The ground-state spin of Cr₁₂Gd₄ as a trivalent cage of 4 triangles and 6 hexagons

Sites 1, 5, 9, 13 are Gd³⁺ (s = 7/2); sites 2, 3, 4, 6, 7, 8, 10, 11, 12, 14, 15, 16 are Cr³⁺ (s = 3/2). H = Σ J Sᵢ·Sⱼ over 24 bonds (model values, cm⁻¹):
J = 20 on 2–3, 2–4, 3–4, 6–7, 6–8, 7–8, 10–11, 10–12, 11–12, 14–15, 14–16, 15–16
J = 2 on 1–2, 1–7, 1–16, 3–13, 4–5, 5–6, 5–11, 8–9, 9–10, 9–15, 12–13, 13–14
Without diagonalizing, which total spin from 0 to 32 has the least energy E(S)? M is the total Sᶻ.

Bounds are rounded outwards (lower ones down, upper ones up). Differences and the percentage come from the printed bounds.

Lieb–Mattis fails on the loop 2–3–4–2, with its 3 antiferromagnetic bonds. A best collinear state turns 2, 4, 6, 7, 9, 11, 13, 16 down and frustrates 2–4, 6–7, 10–12, 14–15, for an energy −666 + 2×180 = −306 and |M| = 0. A matrix-product state certifies E(0) ≤ −507.65. Any sector with a lower bound above that is out.

Split H − 24M into solvable pieces and their symmetry images, whose minima add up to a lower bound. S(A) sums the spins on the sites A, and a ⊗ b → c gives the sizes of two spins and of their sum. M′ is a piece's own M:
  2 S₁·S₂ − 8M′ is least at 7/2 ⊗ 3/2 → 3: 2×(−3.75) − 8×3 = −31.5 [12 images]
  10 S(2,3,4)² − 16M′ is least at spin 1/2: 10×0.75 − 16×(1/2) = −0.5; likewise S(6,7,8)², S(10,11,12)² and S(14,15,16)²
The pieces' fields total 3×8 = 24 on 1, 5, 9, 13; 16 + 8 = 24 on 2, 3, 4, 6, 7, 8, 10, 11, 12, 14, 15, 16. Subtract the squares' s(s+1) terms, 450. The sum is −12×31.5 − 4×0.5 − 450 = −830, so at M = S, E(S) ≥ −830 + 24S. That reaches −507.65 at S ≈ 13.43, and excludes S ≥ 14.

A moment bound minimizes ⟨H⟩ requiring only ⟨O†O⟩ ≥ 0 for spin polynomials O of a given degree (at degree 3, scalars and vectors on connected sites), and that S² acts as S(S+1) in the moments used. Optimality adds two facts about a sector's lowest state: ⟨[H, Sᵢ·Sⱼ×Sₖ]⟩ = 0, and ⟨[O, [H, O]]⟩ ≥ 0 for O = Σ c Sᵢ·Sⱼ. Certified bounds on E(S) (costs are for S = 0), with a dash where one wasn't run:
S | multiplets | degree 1 (9 moments, <0.1 s) ≥ | degree 2 (357, 0.4 s) ≥ | + optimality (357, 1 s) ≥ | + degree 3 (998, 2 s) ≥ | trial ≤
0 | 5.8×10⁷ | −624.56 | −526.61 | −524.28 | −512.85 | −507.65
1 | 1.7×10⁸ | −623.87 | −526.20 | −523.93 | −512.49 | −507.15
2 | 2.7×10⁸ | −622.49 | −525.36 | −523.13 | −511.72 | −505.68
3 | 3.5×10⁸ | −620.39 | −524.07 | −521.86 | −510.51 | −503.98
4 | 4.1×10⁸ | −617.56 | −522.33 | −520.13 | −508.86 | −501.99
5 | 4.4×10⁸ | −613.97 | −520.12 | −517.91 | −506.76 | –
6 | 4.5×10⁸ | −609.58 | −517.40 | −515.18 | −504.19 | –
7 | 4.3×10⁸ | −604.32 | −514.15 | −511.90 | – | −492.47
8 | 4.0×10⁸ | −598.14 | −510.32 | −508.03 | – | −488.88
9 | 3.5×10⁸ | −590.94 | −505.85 | – | – | –
10 | 3.0×10⁸ | −582.63 | −500.65 | – | – | –
11 | 2.4×10⁸ | −573.05 | −494.61 | – | – | –
12 | 1.9×10⁸ | −562.05 | −487.54 | – | – | –
13 | 1.4×10⁸ | −549.41 | −478.92 | – | – | –
The spins not listed are already excluded.

Degree 1 removes none; degree 2 removes S = 9 to 13; optimality removes none; degree 3 removes S = 5 and 6. E(0) is enclosed to 5.2 cm⁻¹ (1.0% of 507.65). The bounds don't decide among S = 0 to 4, 7 and 8. The trial energy for S = 1 is 0.5 cm⁻¹ above that for 0, and E(1) is enclosed to 5.34.

Uncertified, symmetrized ⟨Sᵢ·Sⱼ⟩ at S = 0 in the last relaxation (trial state in brackets), for one bond of each symmetry class: −4.33 (−4.44) on 1–2, −1.70 (−1.67) on 2–3.